Zero-point isotope shift between ⁸⁸Sr⁷⁸Se and ⁸⁸Sr⁸⁰Se

The ¹Σ⁺ state of ⁸⁸Sr⁷⁸Se, not rotating, is modelled in cm⁻¹ on the whole line by

H = −0.689727 d²/dx² + V, V = 23380y² + 600y³ − 200y⁴ − 500y⁵, y = 1 − e⁻ˣ < 1.

Here x = 1.3(r − 2.623) for a bond length r in Å, and the reduced mass 41.3053 u gives the kinetic coefficient K = 0.689727. V was fitted to CCSD(T)/def2-TZVPP energies from 2.35 to 2.94 Å (rms error 0.8 cm⁻¹ about its unrounded minimum) and made to keep a single well outside that range; the rounded numbers define H.

For ⁸⁸Sr⁸⁰Se (reduced mass 41.8605 u) V is the same and K = 0.680579. With E(K) the lowest eigenvalue, bound Δ = E(0.689727) − E(0.680579), and the rms spread of r in ⁸⁸Sr⁷⁸Se. All claims are about this model, not about experiment.

Bounds, including derived ones and any figure marked "at least", are rounded outwards (lower ones down, upper ones up). Percentages of Δ come from the printed bounds, and ⟨V⟩ is the printed upper bound less the kinetic energy.

Sturm's theorem gives V ≥ 23027y², a Morse curve, so at each K used below

E(K) ≥ √(23027K) − K/4.

This is 125.852 for ⁸⁸Sr⁷⁸Se and 125.016 for ⁸⁸Sr⁸⁰Se. The state exp(−px − be⁻ˣ) has kinetic energy Kp/2. For ⁸⁸Sr⁷⁸Se, p = 183.52 and b = 184 give 63.289350 and ⟨V⟩ ≈ 63.525512, so E ≤ 126.814862, with energy variance 0.04835. For ⁸⁸Sr⁸⁰Se, p = 184.82 and b = 185.3 give 62.892305 and ⟨V⟩ ≈ 63.079889, so E ≤ 125.972194, with energy variance 0.04151. From V ≥ 23000y², the next levels are at least 376.3 and 373.8. Temple's inequality subtracts 0.04835/249.49 and 0.04151/247.83, leaving the lower bounds 126.814667 and 125.972025.

Subtracting gives −0.2 ≤ Δ ≤ 1.8 with the Morse bound, which does not even fix the sign. But H is linear in K, so E(K) is concave, and the slope Δ/0.009148 lies between those of chords reaching a distance h further out on either side, to fictitious masses. Errors in E are then multiplied by 0.009148/h, while curvature costs more as h grows. With h = 0.1, the Morse formula gives E(0.789727) ≥ 134.654 and E(0.580579) ≥ 115.479, so

(134.654 − 126.814862)/0.1 ≤ Δ/0.009148 ≤ (125.972194 − 115.479)/0.1, or 0.71 ≤ Δ ≤ 0.96.

The table repeats this with three grades of bound on E, each also calculated at the fictitious masses. The last multiplies the trial state by a sextic in y (8 ms per mass), which gives [126.8147900, 126.8147901] and [125.9721375, 125.9721376] for the two real ones.

Δ from | Morse | Temple | Temple, 7 functions
subtraction | [−0.2, 1.8] | [0.84247, 0.84284] | [0.8426524, 0.8426526]
h = 0.3 | [0.72, 0.99] | [0.76, 0.97] | [0.76, 0.97]
h = 0.1 | [0.71, 0.96] | [0.811, 0.880] | [0.811, 0.880]
h = 0.03 | [0.53, 1.15] | [0.830, 0.856] | [0.830, 0.856]
h = 0.007 | [−0.5, 2.1] | [0.837, 0.848] | [0.8377, 0.8477]
h = 0.001 | [−8, 10] | [0.8377, 0.8474] | [0.8395, 0.8458]

With the Morse bound, chords at h = 0.1 narrow the width from 237% of Δ to 30%. With Temple's, subtraction (0.044% of Δ) beats the best chords (1.2%, at h = 0.001). With 7 functions, subtraction (2.4×10⁻⁵% of Δ) beats the best chords (0.75%, at h = 0.001). The table's best ends give 0.8426524 ≤ Δ ≤ 0.8426526 cm⁻¹. The harmonic rule √23380·(√0.689727 − √0.680579) = 0.84494230 is too high by at least 0.0022; less the Morse term 0.009148/4 it is 0.84265530, too high by at least 2.6×10⁻⁶.

The slope dE/dK is ⟨−d²/dx²⟩. Chords to K = 0.689727 ± 0.0007, with 11 functions, put it between 91.782 and 91.83, so Heisenberg's inequality gives Var x ≥ 1/(4·91.83). In the other direction, the sum rule Σₙ(Eₙ − E₀)|x₀ₙ|² = 0.689727 gives Var x ≤ 0.689727/(E₁ − E₀). From V ≥ 23000y², E₂ ≥ 625, and Lehmann's method with 10 functions proves E₁ − E₀ ≥ 252.628. Dividing by the scale 1.3 Å⁻¹, the rms spread of r in ⁸⁸Sr⁷⁸Se lies in [4.0136, 4.0194] pm. A grid solution has 4.0167 pm, with 0.26% of the sum rule beyond n = 1 (both uncertified). The harmonic value 4.00867 pm is too low by at least 0.0049 pm.

Gaps and ratios use the printed bounds unless stated. Intermediate decimals and uncertified values are each rounded from full precision.